The anatomy of a DQG certificate for the nitrosonium ion (NO⁺), (4e, 4o)

The bond length is set to 1.06 Å. H is the Coulomb Hamiltonian of 4 electrons in the 4 natural orbitals of a ¹A₁ CASSCF/cc-pVDZ solution, with 5 inner orbitals (5 a₁) kept full. This finite model is defined by its integrals in double precision, and its lower bounds say nothing about the continuum.

Orbitals (C2v labels; main atomic weights):
1 (b₁), 2 (b₂): π; O 2p 62%, N 2p 36%
3 (b₁), 4 (b₂): π*; N 2p 61%, O 2p 35%

The determinant Φ with occupations |2200⟩ lies at −128.9247 hartree. E is H's lowest singlet eigenvalue, in millihartree (mEh) from there, and −E will be called the correlation energy. Which spin and symmetry blocks of the D, Q and G conditions carry the lower bound, and which squares hold its slack?

Energy bounds are rounded outwards (lower ones down, upper ones up). The gaps and percentages that follow come from the printed numbers, except the channels' shares in Φ and Ψ, which are rounded to add up to 100%.

⟨H⟩ is linear in the one- and two-electron density matrices (the moments), so its minimum under conditions that every state obeys is a lower bound, here certified in interval arithmetic. The minimizing moments are called the optimum. With annihilators a, occupations n = a†a and their total N, ⟨B†B⟩ ≥ 0 for any linear combination B of monomials aa (D), a†a† (Q) or a†a (G). For aaa (T1) or a†aa (T2), the three-electron terms cancel in ⟨B†B + BB†⟩ ≥ 0. T2′ is ⟨B†B + CC†⟩ ≥ 0, where C is of type a†aa and B adds single annihilators to it. The moments are spin-invariant, and obey the sum rules ⟨X(N − 4)⟩ = ⟨XS_z⟩ = 0 for X = 1 or a†a. So the 4 electrons form 3 singlet and 3 triplet pairs, as do the 4 holes. The singlet operators are P(p,q) = (a_p↑a_q↓ + a_q↑a_p↓)/√2, P(p,p) = a_p↑a_p↓ and C(p,q) = (a†_p↑a_q↑ + a†_p↓a_q↓)/√2, and the triplets are represented by R(p,q) = a_p↑a_q↑ and M(p,q) = a†_p↑a_q↓. Each condition thus splits into a singlet and a triplet channel, which are matrices with a row for each operator.

Full CI (12 ¹A₁ functions) gives a state Ψ with the leading weights |2200⟩ 0.936, |1111⟩ 0.025, |0220⟩ 0.018, |2002⟩ 0.018, |0022⟩ 0.0017, |2020⟩ 0.00034 and occupations 1.934, 1.934, 0.066, 0.066. Ψ proves E ≤ −110.923 and is numerically exact, so a lower bound's gap to that is its own slack. DQG gives E ≥ −114.82 in 0.02 s, a gap of 3.897 mEh, or 3.5% of the correlation energy.

The multipliers found write H − L = Σ w B†B, with L the bound and w ≥ 0 in mEh, up to the sum rules and the spin average. So in Φ the squares add up to −L = 114.82 mEh. These are the largest, with the leading terms of each normalized B (all such details are uncertified).
block | terms of B that annihilate Φ | its other terms | w | ⟨B†B⟩ in Φ | product
G singlet A₁ | 0.67 C(1,3) − 0.67 C(2,4) + … | 0.20 C(3,1) − 0.20 C(4,2) | 1129 | 0.082 | 92.6
G triplet A₁ | 0.69 M(1,3) − 0.69 M(2,4) + … | −0.13 M(3,1) + 0.13 M(4,2) | 373 | 0.032 | 11.9
D singlet A₁ | 0.69 P(3,3) + 0.69 P(4,4) + … | 0.11 P(1,1) + 0.11 P(2,2) | 171 | 0.026 | 4.45
Q singlet A₁ | 0.69 P†(1,1) + 0.69 P†(2,2) + … | 0.11 P†(3,3) + 0.11 P†(4,4) | 168 | 0.026 | 4.37
That is about all of the sum.

In Ψ they add up to the gap, and the bound would be exact if every B annihilated Ψ. These are the largest there.
block | terms of B that annihilate Φ | its other terms | w | ⟨B†B⟩ in Ψ | product
G singlet A₁ | 0.67 C(1,3) − 0.67 C(2,4) + … | 0.20 C(3,1) − 0.20 C(4,2) | 1129 | 0.0019 | 2.15
G singlet A₁ | 0.71 C(1,3) + 0.71 C(2,4) + … | −0.01 C(3,1) − 0.01 C(4,2) | 312 | 0.0017 | 0.530
G singlet A₂ | 0.71 C(1,4) − 0.71 C(2,3) + … | 0.01 C(3,2) − 0.01 C(4,1) | 312 | 0.0017 | 0.530
G triplet A₂ | 0.70 M(1,4) + 0.70 M(2,3) + … | 0.06 M(3,2) + 0.06 M(4,1) | 104 | 0.0015 | 0.156
That is 86% of the sum.

Each channel's share of those two sums, over all its squares before rounding, and the bound without it:
channel | rows | in Φ | in Ψ | E ≥ without it | factor on the gap
D singlet | 10 | 4% | 1% | −116.30 | ×1.38
D triplet | 6 | < 1% | 1% | −114.82 | ×1.00
Q singlet | 10 | 4% | 1% | −116.24 | ×1.36
Q triplet | 6 | < 1% | 1% | −114.82 | ×1.00
G singlet | 16 | 81% | 88% | −414 | ×77.8
G triplet | 16 | 11% | 8% | −117.66 | ×1.73

Without the G singlet, the optimum violates G, for example on orbitals 1, 2 [π] and 3, 4 [π*]. Take B₁ = a†₄↓a₂↓, B₂ = a†₃↓a₁↓ and B₃ = a†₂↑a₄↑.
rounded mean of | Ψ | optimum
B₁†B₁ = n₂↓(1−n₄↓) = n₂↓ − n₂↓n₄↓ | 0.966 | 0.867
B₂†B₂ = n₁↓(1−n₃↓) = n₁↓ − n₁↓n₃↓ | 0.966 | 0.867
B₃†B₃ = (1−n₂↑)n₄↑ = n₄↑ − n₂↑n₄↑ | 0.032 | 0.133
B₁†B₂ = a†₂↓a₄↓a†₃↓a₁↓ = −a†₂↓a†₃↓a₄↓a₁↓ | −0.024 | −0.002
B₁†B₃ = a†₂↓a₄↓a†₂↑a₄↑ = a†₂↑a†₂↓a₄↓a₄↑ | −0.137 | −0.338
B₂†B₃ = a†₁↓a₃↓a†₂↑a₄↑ = a†₁↓a†₂↑a₄↑a₃↓ | 0.089 | 0.338
For B = B₁ − B₂ + 2B₃, the last column gives ⟨B†B⟩ = 0.867 + 0.867 + 4×0.133 + 2×0.002 − 4×0.338 − 4×0.338 = −0.434, against 1.204 in Ψ.

Without the G triplet, the optimum violates G, for example on orbitals 1, 2 [π] and 3, 4 [π*]. Take B₁ = a†₃↑a₁↓, B₂ = a†₄↑a₂↓ and B₃ = a†₁↑a₃↓.
rounded mean of | Ψ | optimum
B₁†B₁ = n₁↓(1−n₃↑) = n₁↓ − n₁↓n₃↑ | 0.9551 | 0.9531
B₂†B₂ = n₂↓(1−n₄↑) = n₂↓ − n₂↓n₄↑ | 0.9551 | 0.9531
B₃†B₃ = (1−n₁↑)n₃↓ = n₃↓ − n₁↑n₃↓ | 0.0210 | 0.0270
B₁†B₂ = a†₁↓a₃↑a†₄↑a₂↓ = −a†₁↓a†₄↑a₃↑a₂↓ | −0.0077 | −0.0089
B₁†B₃ = a†₁↓a₃↑a†₁↑a₃↓ = −a†₁↑a†₁↓a₃↓a₃↑ | 0.1366 | 0.1592
B₂†B₃ = a†₂↓a₄↑a†₁↑a₃↓ = a†₁↑a†₂↓a₄↑a₃↓ | −0.0288 | −0.0567
For B = 2B₁ − B₂ − 12B₃, the last column gives ⟨B†B⟩ = 4×0.9531 + 0.9531 + 144×0.0270 + 4×0.0089 − 48×0.1592 − 24×0.0567 = −0.3133, against 0.5823 in Ψ.

Without the D singlet, the optimum violates D, for example on orbitals 1 [π] and 3 [π*]. Take B₁ = a₁↓a₁↑ and B₂ = a₃↓a₃↑.
rounded mean of | Ψ | optimum
B₁†B₁ = n₁↑n₁↓ | 0.9547 | 0.9539
B₂†B₂ = n₃↑n₃↓ | 0.0205 | 0.0209
B₁†B₂ = a†₁↑a†₁↓a₃↓a₃↑ | −0.1366 | −0.1500
In the last column the cross term's size exceeds the Cauchy–Schwarz limit √(0.9539×0.0209) = 0.1412. For B = B₁ + 6B₂, ⟨B†B⟩ = 0.9539 + 36×0.0209 − 12×0.1500 = −0.0937, against 0.0535 in Ψ.

Without the Q singlet, the optimum violates Q, for example on orbitals 1 [π] and 3 [π*]. Take B₁ = a†₃↑a†₃↓ and B₂ = a†₁↑a†₁↓.
rounded mean of | Ψ | optimum
B₁†B₁ = (1−n₃↑)(1−n₃↓) = 1 − n₃↑ − n₃↓ + n₃↑n₃↓ | 0.9547 | 0.9539
B₂†B₂ = (1−n₁↑)(1−n₁↓) = 1 − n₁↑ − n₁↓ + n₁↑n₁↓ | 0.0205 | 0.0209
B₁†B₂ = a₃↓a₃↑a†₁↑a†₁↓ = a†₁↑a†₁↓a₃↓a₃↑ | −0.1366 | −0.1498
In the last column the cross term's size exceeds the Cauchy–Schwarz limit √(0.9539×0.0209) = 0.1412. For B = B₁ + 6B₂, ⟨B†B⟩ = 0.9539 + 36×0.0209 − 12×0.1498 = −0.0913, against 0.0535 in Ψ.

Dropping a single symmetry block of G gives these lower bounds, and factors on the gap.
symmetry | rows | singlet | triplet
A₁ | 8 | −414 (×77.8) | −117.66 (×1.73)
A₂ | 8 | −121.71 (×2.77) | −114.83 (×1.00)

Adding three-index channels to DQG, one at a time:
added | rows | E ≥ | gap closed | seconds
T1 doublet | 20 | −113.92 | 23% | 0.03
T1 quartet | 4 | −114.82 | 0% | 0.02
T2′ doublet | 68 | −112.169 | 68% | 0.06
T2′ quartet | 24 | −113.92 | 23% | 0.02
all four | 116 | −112.169 | 68% | 0.07